10 repelling beads joined by 9 springs into a tree

Classical beads a to j move in a plane. Each of the springs ab, bc, cd, de, dh, di, dj, ef, eg has the energy r²/2, and each of the 45 pairs of beads adds 1/r³, r being their distance. Springs can cross. Enclose the lowest energy E₀.

Bounds are rounded outwards (lower ones down, upper ones up), the best c down, and energies in other dimensions up. Unless stated otherwise, gaps come from the printed bounds.

For any w > 0, 1/r³ ≥ m(w) − wr²/2 with m = (5/2)(w/3)^(3/5), and equality at w = 3/r⁵. Giving each pair a weight w leaves Σ m(w) plus a quadratic form in the positions, with the matrix Ω = L − L(w), where L is the springs' graph Laplacian and L(w) that of the weights. So Ω ⪰ 0 proves E₀ ≥ Σ m(w).

Equal weights. The degrees are 1, 2, 2, 5, 3, 1, 1, 1, 1, 1, and det(λ − L) = λ(λ − 1)³(λ⁶ − 15λ⁵ + 81λ⁴ − 195λ³ + 206λ² − 82λ + 10). Its lowest nonzero root, 0.2222, must cover the eigenvalue 10w of L(w), so w = 0.02222 and E₀ ≥ 5.92.

Paths. There are 9, 15, 13, 6, 2 pairs at graph distances D = 1, 2, 3, 4, 5. Try w = c/D⁵. By Cauchy–Schwarz a pair's r² is at most D times the sum of r² along a shortest path, so it loads each spring there by c/D⁴, shared equally among such paths. The loads, divided by c, are
de: 1 + 6/16 + 9/81 + 3/256 + 2/625 = 1.501
cd: 1 + 5/16 + 7/81 + 6/256 + 2/625 = 1.4256
dh di dj: 1 + 4/16 + 3/81 + 1/256 = 1.2909
bc: 1 + 2/16 + 5/81 + 6/256 + 2/625 = 1.2134
ef eg: 1 + 2/16 + 4/81 + 1/256 + 1/625 = 1.1799
ab: 1 + 1/16 + 1/81 + 4/256 + 2/625 = 1.0937
Loads up to 1 keep Ω ⪰ 0, so c ≈ 0.6662. The unrounded c gives m ≈ 1.0135, 0.1267, 0.0375, 0.0158, 0.0081 and E₀ ≥ 11.62. Testing Ω directly allows c = 0.7762, for 12.73.

Free weights. E is convex in the Gram matrix of the beads, so its minimum in 9 dimensions is easy to find, and its unrounded distances give the best w, here rounded down.
pairs | D | r | w | m | r in 2D
ab | 1 | 1.269 | 0.91 | 1.2221 | 1.27
bc | 1 | 1.305 | 0.791 | 1.1235 | 1.31
cd | 1 | 1.406 | 0.545 | 0.8985 | 1.48
de | 1 | 1.446 | 0.474 | 0.8263 | 1.54
dh di dj | 1 | 1.363 | 0.638 | 0.9876 | 1.37–1.41
ef eg | 1 | 1.313 | 0.769 | 1.1046 | 1.33
ac | 2 | 2.575 | 0.0265 | 0.1464 | 2.58
bd | 2 | 2.711 | 0.0204 | 0.1252 | 2.79
ce | 2 | 2.369 | 0.0402 | 0.1880 | 2.88
ch ci cj | 2 | 2.172 | 0.0621 | 0.2441 | 1.65–2.68
df dg | 2 | 2.479 | 0.032 | 0.1640 | 2.64
eh ei ej | 2 | 2.239 | 0.0533 | 0.2227 | 1.78–2.80
fg | 2 | 2.073 | 0.0784 | 0.2807 | 1.90
hi hj ij | 2 | 2.108 | 0.072 | 0.2667 | 1.57–2.66
ad | 3 | 3.980 | 0.003 | 0.0396 | 4.06
be | 3 | 3.548 | 0.00533 | 0.0559 | 4.16
bh bi bj | 3 | 3.291 | 0.00776 | 0.0701 | 2.66–3.93
cf cg | 3 | 3.252 | 0.00825 | 0.0727 | 3.70–4.09
fh fi fj gh gi gj | 3 | 3.105 | 0.0103 | 0.0831 | 2.14–4.01
ae | 4 | 4.762 | 0.00122 | 0.0231 | 5.41
ah ai aj | 4 | 4.476 | 0.00167 | 0.0279 | 3.81–5.18
bf bg | 4 | 4.300 | 0.00203 | 0.0313 | 4.83–5.40
af ag | 5 | 5.433 | 0.000633 | 0.0156 | 5.99–6.66
Ω has the diagonal 0.053, 0.246, 0.395, 1.98, 0.781, 0.079, 0.079, 0.073, 0.073, 0.073, and exact elimination finds only the positive pivots 0.05, 0.09, 0.09, 0.139, 0.129, 0.0004, 0.0004, 0.0004, 0.0003. So E₀ ≥ 13.66. Weights of 14 digits (<0.01 s) give 13.66, and with the best of 150 descents in 2D,
13.66 ≤ E₀ ≤ 14.31.

Relative to the upper bound, the gap is 59% with equal weights, 19% with paths, 11% with the best c and 4.5% with free weights. The relaxed optimum spans 5 dimensions (numerically), with Σx² = 27.3, 7.53, 2.22, 2.22, 2.15 along its principal axes. The trial has Σx² = 38.9, 8.13. Of the gap, from unrounded values, 0.2% is the quadratic form Ω, and the tangents lose 99.8%, led by the rows of hi (24.4%), ch (24.1%) and eh (17.2%). The best energies found in 1D (22.48) and in 3D (13.81) obey the same bound.